Temple's bound for H₅⁴⁺ as a piece of the simple cubic lattice

Nuclei 1–5, each of charge 1, are fixed at (0,0,0), (0,0,1), (0,1,1), (1,0,0) and (1,1,1), in units of 2. An electron in ℝ³, at distances r₁, …, r₅ from them, has H = −½Δ − 1/r₁ − … − 1/r₅ in atomic units. We enclose its ground energy E from a trial function's mean ⟨H⟩ and variance σ².

Bounds are rounded outwards (lower ones down, upper ones up), and gaps come from the printed numbers. Each basis's ⟨H⟩ and Eckart's numerator are rounded up, and ρ and Eckart's denominator down.

The point group Cs makes the sites within {1,3} and {4,5} equivalent. The distances, which the sums use unrounded, are
site | to 1 | to 2 | to 3 | to 4 | to 5 | others' charge/distance, summed | ⟨H⟩ in its 1s orbital
1 | 0 | 2 | 2.83 | 2 | 3.46 | 1.64 | −2.08
2 | 2 | 0 | 2 | 2.83 | 2.83 | 1.71 | −2.14
4 | 2 | 2.83 | 3.46 | 0 | 2.83 | 1.50 | −1.96

The ground state has no node, so the group leaves it unchanged, and all trial functions below are invariant too. If ρ is at most the next level of that symmetry, then ⟨(H−E)(H−ρ)⟩ ≥ 0, so E ≥ ⟨H⟩ − σ²/(ρ − ⟨H⟩) once ⟨H⟩ < ρ. Birman–Schwinger with N Sturmian shells on each of the 5 sites and a bounded tail certifies these floors under the first three such levels:
N | lowest | second | third | time
2 | −2.95 | −2.74 | −2.64 | 20 ms
4 | −2.50 | −1.99 | −1.79 | 40 ms
6 | −2.47 | −1.93 | −1.71 | 80 ms
8 | −2.46 | −1.92 | −1.70 | 0.2 s
11 | −2.457 | −1.910 | −1.693 | 2.2 s
So take ρ = −1.91.

As a first trial function u, add up
8e^(−0.6rᵢ²) + 4e^(−4rᵢ²) for i = 1,3;
10e^(−0.6r₂²) + 5e^(−4r₂²);
4e^(−0.6rᵢ²) + 2e^(−4rᵢ²) for i = 4,5.
With T = −½Δ and V = T − H, normalized u has ⟨T⟩ = 0.651, ⟨V⟩ = 3.021, ‖Tu‖² = 1.339, 2⟨Tu,Vu⟩ = 5.618 and ⟨V²⟩ = 10.357. So ⟨H⟩ is in [−2.370, −2.369] and σ² = ‖Hu‖² − ⟨H⟩² ≈ 1.339 − 5.618 + 10.357 − 5.616, from unrounded integrals, is at most 0.463, which gives E ≥ −2.370 − 0.463/0.459 ≥ −3.38.

Now give each site Gaussians with exponents 0.03×2.5ʲ, j = 0–31 for s, 1–10 for p, 1–6 for d and 2–4 for f, and keep their combinations of that symmetry; the interval integrals take 5.7 s. Temple uses the Ritz vector, and Lehmann's bound is Temple's maximized over the basis, which grows in j or in angular momentum, whichever gives the smaller σ². The split is the percentage of σ² within 0.1 of a site, from 0.1 to 1, and beyond 1 (uncertified).
basis | size | ⟨H⟩ | σ² ≤ | split | Temple | Lehmann | its gap/(−E)
s, j≤3 | 12 | −2.350 | 0.513 | 30/50/20 | −3.52 | −3.42 | 44%
s, j≤6 | 21 | −2.392 | 0.335 | 61/20/19 | −3.09 | −3.00 | 25%
s, j≤10 | 33 | −2.393 | 0.148 | 32/26/42 | −2.70 | −2.67 | 11%
sp, j≤10 | 113 | −2.4517 | 0.0507 | 82/5/13 | −2.546 | −2.540 | 3.6%
sp, j≤15 | 128 | −2.4517 | 0.0133 | 33/15/52 | −2.477 | −2.474 | 0.91%
spd, j≤15 | 206 | −2.45447 | 0.00473 | 90/2/8 | −2.4632 | −2.4630 | 0.35%
spd, j≤20 | 221 | −2.45447 | 0.000899 | 49/9/42 | −2.4562 | −2.4561 | 0.066%
spdf, j≤20 | 275 | −2.454565 | 0.000464 | 94/2/4 | −2.45542 | −2.45540 | 0.034%
spdf, j≤25 | 290 | −2.454565 | 7.49×10⁻⁵ | 61/14/25 | −2.45471 | −2.45470 | 0.0055%
spdf, j≤31 | 308 | −2.4545650 | 3.37×10⁻⁵ | 13/30/57 | −2.454627 | −2.454618 | 0.0022%
In the last row Temple's bound is 3.37×10⁻⁵/0.545 ≈ 6.2×10⁻⁵ under ⟨H⟩, and beats the Sturmian floor −2.457.

Raising the top exponent from 2.7×10⁶ to 2.7×10⁸ divides σ² by 6.2 and lifts Temple's bound by 0.00071, while the unrounded ⟨H⟩ moves by less than 10⁻⁹. A missing cusp costs variance in proportion to (charge × ψ)² at the site. The best ψ has |ψ| = 0.30 at {1,3}, |ψ| = 0.38 at {2} and |ψ| = 0.19 at {4,5}, which, counting every site, predicts shares of 45%, 37% and 18% (rounded to total 100%); within 0.1 of the sites, the row spdf, j≤20 has 46%, 36% and 18%.

Leaving out some of the 308 functions moves the two unrounded bounds as follows:
left out | ⟨H⟩ rises by | Lehmann falls by
j>10 | 5.4×10⁻⁶ | 0.070
exponents up to 0.075 | 4.8×10⁻⁷ | 2.9×10⁻⁶
p | 0.0020 | 0.020
d | 0.0019 | 0.0079
f | 9.0×10⁻⁵ | 0.00059
those on {1,3} | 0.023 | 0.090
those on {2} | 0.013 | 0.0085
those on {4,5} | 0.0087 | 0.0045

The second level's floor from N = 2, −2.74, is under E itself and can't serve as ρ. With ρ = −1.99 from N = 4, Temple's last gap would be 7.3×10⁻⁵ in place of 6.2×10⁻⁵. Ignoring symmetry, ρ couldn't exceed the first excited level, about −2.047 (uncertified), which would widen the gap at least 1.3-fold. Lehmann's method with two levels under ρ = −1.7 gives E ≥ −2.454603. Its floor for the second level of this symmetry, with the second Ritz value, puts that level in [−1.90556, −1.90535], which is [0.54900, 0.54926] above E. By Eckart's inequality, at most (⟨H⟩ − E)/(ρ − E) ≤ 3.8×10⁻⁵/0.544 ≤ 7.0×10⁻⁵ of the last Ritz vector's squared norm lies outside the true state. Altogether −2.454603 ≤ E ≤ −2.454565.